Free energy of a spin-1 Heisenberg cluster of six sites

Quantum spins a, b, c, d, e, f of size 1 have H = ΣJ S·S′ = −(a·f + b·f + c·f + d·f) + e·f. With ħ and Boltzmann's constant 1, bound F = −T ln Z at T = 2.

Bounds are rounded outwards (lower ones down, upper ones up), and the gaps between them come from the printed numbers.

There are 3⁶ = 729 states. With X = S(S + 1) = 2, the means mₙ of Hⁿ over them are m₁ = 0, m₂ = ΣJ²XX′/3 = (4×2² + 2²)/3 = 20/3 and, with no triangles, m₃ = −ΣJ³XX′/6 = −(−4×2² + 2²)/6 = 2. Exact integer traces give the next ones as 920/9, 90, 2072, 9086/3.

Adding angular momenta, −f·(a + b + c + d) ≥ −4 and e·f ≥ −2, so H ≥ −6. Likewise −f·(a + b + c + d) ≤ 5 and e·f ≤ 1, so H ≤ 6.

Z/729 is the mean over the spectrum of φ(x) = exp(−(1/2)x), whose derivatives alternate in sign. A Gauss, Radau or Lobatto rule replaces the spectrum by a few weighted nodes with the same first K moments. It fixes none, one or both of those two ends as nodes, and the others are the roots of an orthogonal polynomial. By Hermite's remainder it overestimates Z if it has a node at −6, and otherwise underestimates it.
K = 2: Radau gives (5/32) φ(−6) + (27/32) φ(10/9) ≈ 3.138 + 0.484, so F ≥ −15.758.
   Radau gives (27/32) φ(−10/9) + (5/32) φ(6) ≈ 1.4706 + 0.0078, so F ≤ −13.965.
K = 3: Lobatto gives (413/4698) φ(−6) + 0.8149 φ(−3/44) + (467/4806) φ(6) ≈ 1.7657 + 0.8432 + 0.0048, so F ≥ −15.105.
   Gauss, from the roots of 30x² − 9x − 200, gives 0.5290 φ((9 − √24081)/60) + 0.4710 φ((9 + √24081)/60) ≈ 1.7885 + 0.1199, so F ≤ −14.475.
K = 4: Radau, from the roots of 1401x² − 2736x − 6767, gives 0.04282 φ(−6) + 0.61949 φ(−1.4285) + 0.3377 φ(3.381) ≈ 0.8601 + 1.2654 + 0.0623, so F ≥ −14.750.
   Radau, from the roots of 1239x² + 1944x − 5687, gives 0.37827 φ(−3.066) + 0.57086 φ(1.497) + 0.050869 φ(6) ≈ 1.752 + 0.270 + 0.003, so F ≤ −14.594.
K = 5: Lobatto, from the roots of 81759x² + 5112x − 383671, gives 0.02540 φ(−6) + 0.4786 φ(−2.198) + 0.4585 φ(2.135) + 0.03751 φ(6) ≈ 0.510 + 1.436 + 0.158 + 0.002, so F ≥ −14.673.
   Gauss, from the roots of 7719x³ − 6210x² − 116495x + 25962, gives 0.25270 φ(−3.6205) + 0.5591 φ(0.2210) + 0.1882 φ(4.204) ≈ 1.5445 + 0.5006 + 0.0230, so F ≤ −14.636.
K = 6: Radau, from the roots of x³ − 2.4757x² − 11.828x + 11.435, gives 0.01378 φ(−6) + 0.3402 φ(−2.919) + 0.5049 φ(0.8649) + 0.1411 φ(4.530) ≈ 0.277 + 1.464 + 0.328 + 0.015, so F ≥ −14.652.
   Radau, from the roots of x³ + 1.43121x² − 11.5841x − 6.89853, gives 0.18888 φ(−3.9314) + 0.4996 φ(−0.5713) + 0.2872 φ(3.072) + 0.02429 φ(6) ≈ 1.3486 + 0.6648 + 0.0618 + 0.0012, so F ≤ −14.644.

Twenty traces took 0.2 s. Gaps are relative to −T ln 729 − F, which is 1.46 at the last row's midpoint.
K | F ≥ | F ≤ | gap
6 | −14.6512 | −14.6446 | 0.45%
7 | −14.6481 | −14.6469 | 0.082%
8 | −14.64750 | −14.64730 | 0.014%
9 | −14.647389 | −14.647361 | 0.0019%
10 | −14.6473749 | −14.6473713 | 0.00025%
11 | −14.64737292 | −14.64737249 | 2.9×10⁻⁵%
For the lower bound at K = 6, the floor −5.33 from a certified diagonalization gives −14.6499.

Lieb's coherent-state bounds put Z/729 between those of classical spins of lengths S and S + 1. On this tree they are products of sinh(u)/u over bonds, where u is |J|/T times the two lengths. The shorter spins have u = 1/2 (×5) and the longer ones 2 (×5), so −19.14 ≤ F ≤ −13.59.

The susceptibility has χT = tr M²e^(−H/T)/Z, with M = ΣSᶻ. The same rules bound that trace, on the spectrum weighted by M², and it is divided by the opposite bound on Z. The mean of M² over all states is ΣX/3 = 4, that of M²H is (2/9)ΣJXX′ = −8/3, and higher powers of H give 724/27, −88/3, 1204/3, −1048/3. With K = 12:
T | F ≥ | F ≤ | χT ≥ | χT ≤
8 | −53.143 | −53.142 | 4.329 | 4.330
4 | −27.162 | −27.161 | 4.633 | 4.634
2 | −14.648 | −14.647 | 5.113 | 5.114
1 | −8.997 | −8.996 | 5.660 | 5.661
1/2 | −6.72 | −6.70 | 6.11 | 6.34